Weighted clusters for the spin-1/2 Heisenberg model in a field on the simplex-decorated kagome lattice, J = (1, 1, 1, 1), h = 0.6

Spins 1/2 sit on the infinite kagome lattice with every site replaced by a fully connected group of sites, one for each of its bonds. Its 2D cell has twelve sites (A1 to A12), and A6(−1,1) is A6 shifted by (−1,1) cells. Each cell's 24 bonds form four symmetry classes:
class 1, J₁ = 1: A1–A3, A2–A5, A4–A8, A6–A12, A7–A10, A9–A11 (making dimers)
class 2, J₂ = 1: A1–A5, A2–A3, A4–A6, A7–A9, A8–A12, A10–A11 (making dimers)
class 3, J₃ = 1: A1–A2, A3–A5, A4–A12, A6–A8, A7–A11, A9–A10 (making dimers)
class 4, J₄ = 1: A1–A7, A2–A6(−1,1), A3–A4, A5–A9(0,1), A8–A10, A11–A12(−1,0) (making dimers)
H = Σ J Sᵢ·Sⱼ − h Σ Sᶻᵢ counts each bond once, with h = 0.6 and ħ = 1. Bound the ground-state energy per site, e.

Bounds are rounded outwards (lower ones down, upper ones up). Unless stated otherwise, gaps and percentages come from the printed numbers.

Let c₁, c₂, c₃, c₄ be the means of ⟨S·S⟩ over each class and m that of ⟨Sᶻ⟩ over the sites. Then e = 0.5 c₁ + 0.5 c₂ + 0.5 c₃ + 0.5 c₄ − 0.6 m. Let each bond take the field 0.15 |J| from each end. One bond splits by its total Sᶻ, with levels −0.75, 0.25, 0.1, 0.4. Term by term, e ≥ −2 × 0.75 = −1.5000.

Any state bounds e from above. These repeat a unit along the given cell vectors, perhaps with commuting or disjoint gates on top, so that interval arithmetic can evaluate them on the infinite lattice.
optimized unit | repeated by | e ≤
twelve unentangled spins | (1,0) (0,1) | −0.28 + 10⁻⁶
twelve spins with 24 commuting gates exp(−iθSᶻSᶻ), one a bond, in local axes | (1,0) (0,1) | −0.4366
one 12-site cluster | (1,0) (0,1) | −0.4424
one 12-site cluster joined by three 4-site gates | (1,0) (0,1) | −0.4745

For Anderson's cluster bound, spread one cell's total couplings, 6 for c₁, 6 for c₂, 6 for c₃, 6 for c₄ and −7.2 for m, over the matching terms in a cluster, to make an operator W. Averaged over its symmetry copies, ⟨W⟩ = 12e in the ground state, so e ≥ λ/12 for its lowest eigenvalue λ. The weights can be tuned, and other terms added with weights that cancel over equivalent places, since neither changes that average. These are six of 50 clusters tried with tuned weights, each the best trade-off of bound and simplicity in its size range, except V, picked as a weaker contrast:
I, a class-1 bond with its four neighbours: A1, A3, A2, A5, A4, A7
II, a tetrahedron with its four neighbours: A1, A2, A3, A5, A4, A7, A9(0,1), A6(−1,1)
III, A1 with its four neighbours and five further sites: A1, A3, A2, A5, A7, A10, A11, A9, A4, A6(−1,1)
IV, a hexagon with its six neighbours: A1, A3, A4, A8, A10, A7, A2, A5, A6, A9, A11, A12
V, a tetrahedron with its four neighbours and four further sites: A1, A2, A3, A5, A4, A7, A9(0,1), A6(−1,1), A8, A10, A11(0,1), A12(−1,1)
VI, a class-4 bond with its six neighbours and six further sites: A1, A7, A3, A10, A2, A11, A5, A9, A4, A8, A12(−1,0), A6(−1,1), A5(0,−1), A9(0,1)

The table has certified lower bounds on e, with the number of free weights in brackets. The gap is from a row's best bound to the best trial state's energy, relative to that energy's magnitude, 0.4745.
cluster | sites | bonds by class | equal weights | tuned weights | added pair terms | added three-site terms | gap | seconds
I | 6 | 2+2+2+2 | −0.6098 | −0.5506 (3) | −0.5501 (5) | −0.5494 (9) | 16% | 0.3
II | 8 | 2+2+2+4 | −0.5541 | −0.5355 (1) | none free | none free | 13% | 0.9
III | 10 | 4+4+4+3 | −0.6004 | −0.5292 (20) | −0.5273 (74) | not run | 11% | 4
IV | 12 | 6+6+6+3 | −0.5787 | −0.5237 (2) | −0.5236 (4) | −0.5235 (8) | 10% | 2
V | 12 | 6+2+2+6 | −0.7402 | −0.5345 (4) | −0.5326 (14) | −0.5314 (40) | 12% | 8
VI | 14 | 5+4+4+7 | −0.6130 | −0.5158 (13) | −0.5136 (63) | not run | 8.2% | 28
On VI, tuned weights close 70% of the gap from −0.6130 and added pair terms 1.6%. The 10 sites of III beat the 12 of V by 0.0041.

Number the sites of VI from 1 to 14. Each row's terms share its weight evenly.
for | terms | equal weight | mean in a ground state of that W | tuned weight
c₁ | 1–3, 2–4 | 2.4 | 0.235 | 3.56
c₁ | 5–7, 6–8 | 2.4 | 0.212 | 2.38
c₁ | 9–10 | 1.2 | −0.685 | 0.06
c₂ | 1–7, 2–8 | 3 | −0.449 | 3.8
c₂ | 3–5, 4–6 | 3 | −0.431 | 2.2
c₃ | 1–5, 2–6 | 3 | −0.449 | 3.8
c₃ | 3–7, 4–8 | 3 | −0.431 | 2.2
c₄ | 1–2 | 6/7 | −0.082 | 3.12
c₄ | 3–9, 4–10 | 12/7 | −0.156 | 0.87
c₄ | 5–12, 6–11 | 12/7 | −0.279 | 1.01
c₄ | 7–14, 8–13 | 12/7 | −0.279 | 1
m | 1, 2 | −36/35 | 0.172 | −2.41
m | 3, 4 | −36/35 | 0.190 | −1.01
m | 5, 6 | −36/35 | −0.133 | −1.11
m | 7, 8 | −36/35 | −0.133 | −1.11
m | 9, 10 | −36/35 | 0.017 | −0.5
m | 11, 12 | −36/35 | 0.443 | −0.53
m | 13, 14 | −36/35 | 0.443 | −0.53
Equal weights let c₁ be −0.685 on 9–10 but 0.235 on the equivalent 1–3. Tuning gives these two terms the weights 0.060 and 1.8, and both means become −0.116 in a mixture of the tuned W's lowest states. For total Sᶻ = −2, −1, 0, 1, 2, W's lowest levels are −5.0770, −5.6507, −6.1902, −6.1876, −6.1855, and no other sector goes below the least of them. With these rounded weights, interval Cholesky factorization proves W ≥ −6.1903, so e ≥ −0.5159. The table's −0.5158 comes from a separate certificate, with the weights tuned to seven decimals.

That optimum still tells apart operators that the lattice makes equivalent. Added terms equalize the sets (a), (b) and (c) in turn, each the best of up to four tried, using seven of the 50 further free weights.
set | added terms | mean just before its turn | weight
(a) | SˣSˣ + SʸSʸ on 1–10, 2–9 | −0.051 | 0.156
(a) | SˣSˣ + SʸSʸ on 3–4 | −0.053 | 0.193
(a) | SˣSˣ + SʸSʸ on 11–13, 12–14 | −0.086 | −0.349
(b) | SˣSˣ + SʸSʸ on 1–4, 2–3 | 0.046 | 0.014
(b) | SˣSˣ + SʸSʸ on 1–9, 2–10 | 0.050 | 0.096
(b) | SˣSˣ + SʸSʸ on 3–10, 4–9 | 0.061 | 0.318
(b) | SˣSˣ + SʸSʸ on 5–14, 6–13 | 0.038 | −0.243
(b) | SˣSˣ + SʸSʸ on 7–12, 8–11 | 0.038 | −0.185
(c) | SˣSˣ + SʸSʸ on 1–13, 2–14 | −0.069 | 0.193
(c) | SˣSˣ + SʸSʸ on 9–12, 10–11 | −0.102 | −0.193
The 18 earlier weights are now 3.53, 2.351, 0.119, 3.686, 2.314, 3.782, 2.218, 3.017, 0.965, 1.032, 0.986, −2.484, −1.044, −1.053, −1.052, −0.526, −0.517, −0.524. With this rounding, W ≥ −6.1784, so e ≥ −0.5149, a gain of 0.001. With unrounded weights, the three steps bring 33%, 39% and 28% of the gain. The table's −0.5136 comes from a separate certificate, with all 63 free weights tuned to seven decimals.

The best lower bound is the table's entry for VI with added pair terms, whose certificate isn't printed. So −0.5136 ≤ e ≤ −0.4745, which is 0.1945 to 0.2336 below the unentangled state's −0.28. Diagonalizing 12 sites with periods (1,0) (0,1) gives an uncertified −0.5135.
uncertified mean | optimum of cluster VI | best trial state | difference × coefficient in e
c₁ | −0.1285 | −0.2687 | −0.0701
c₂ | −0.1744 | −0.0690 | 0.0527
c₃ | −0.1744 | −0.0690 | 0.0527
c₄ | −0.5048 | −0.4889 | 0.0080
m | 0.0376 | 0.0446 | −0.0042
The last column adds up to 0.0391, which is cluster VI's gap.

Retuning cluster IV, without added terms, at other values of h gives these bounds, beside some of its uncertified means:
h | e ≥ | m
0 | −0.5154 | 0.00
0.2 | −0.5154 | 0.00
0.4 | −0.5171 | 0.02
0.8 | −0.5353 | 0.07
1 | −0.5510 | 0.08
1.4 | −0.5970 | 0.15
Used as a trial state at another h, the original ground state has energy e + (−m)(h − 0.6), which can't be below that row's bound. Since e ≤ −0.4745, h = 1.4 gives m ≤ (−0.5970 + 0.4745)/(−0.8) ≤ 0.154 and h = 0 gives m ≥ (−0.5154 + 0.4745)/0.6 ≥ −0.069.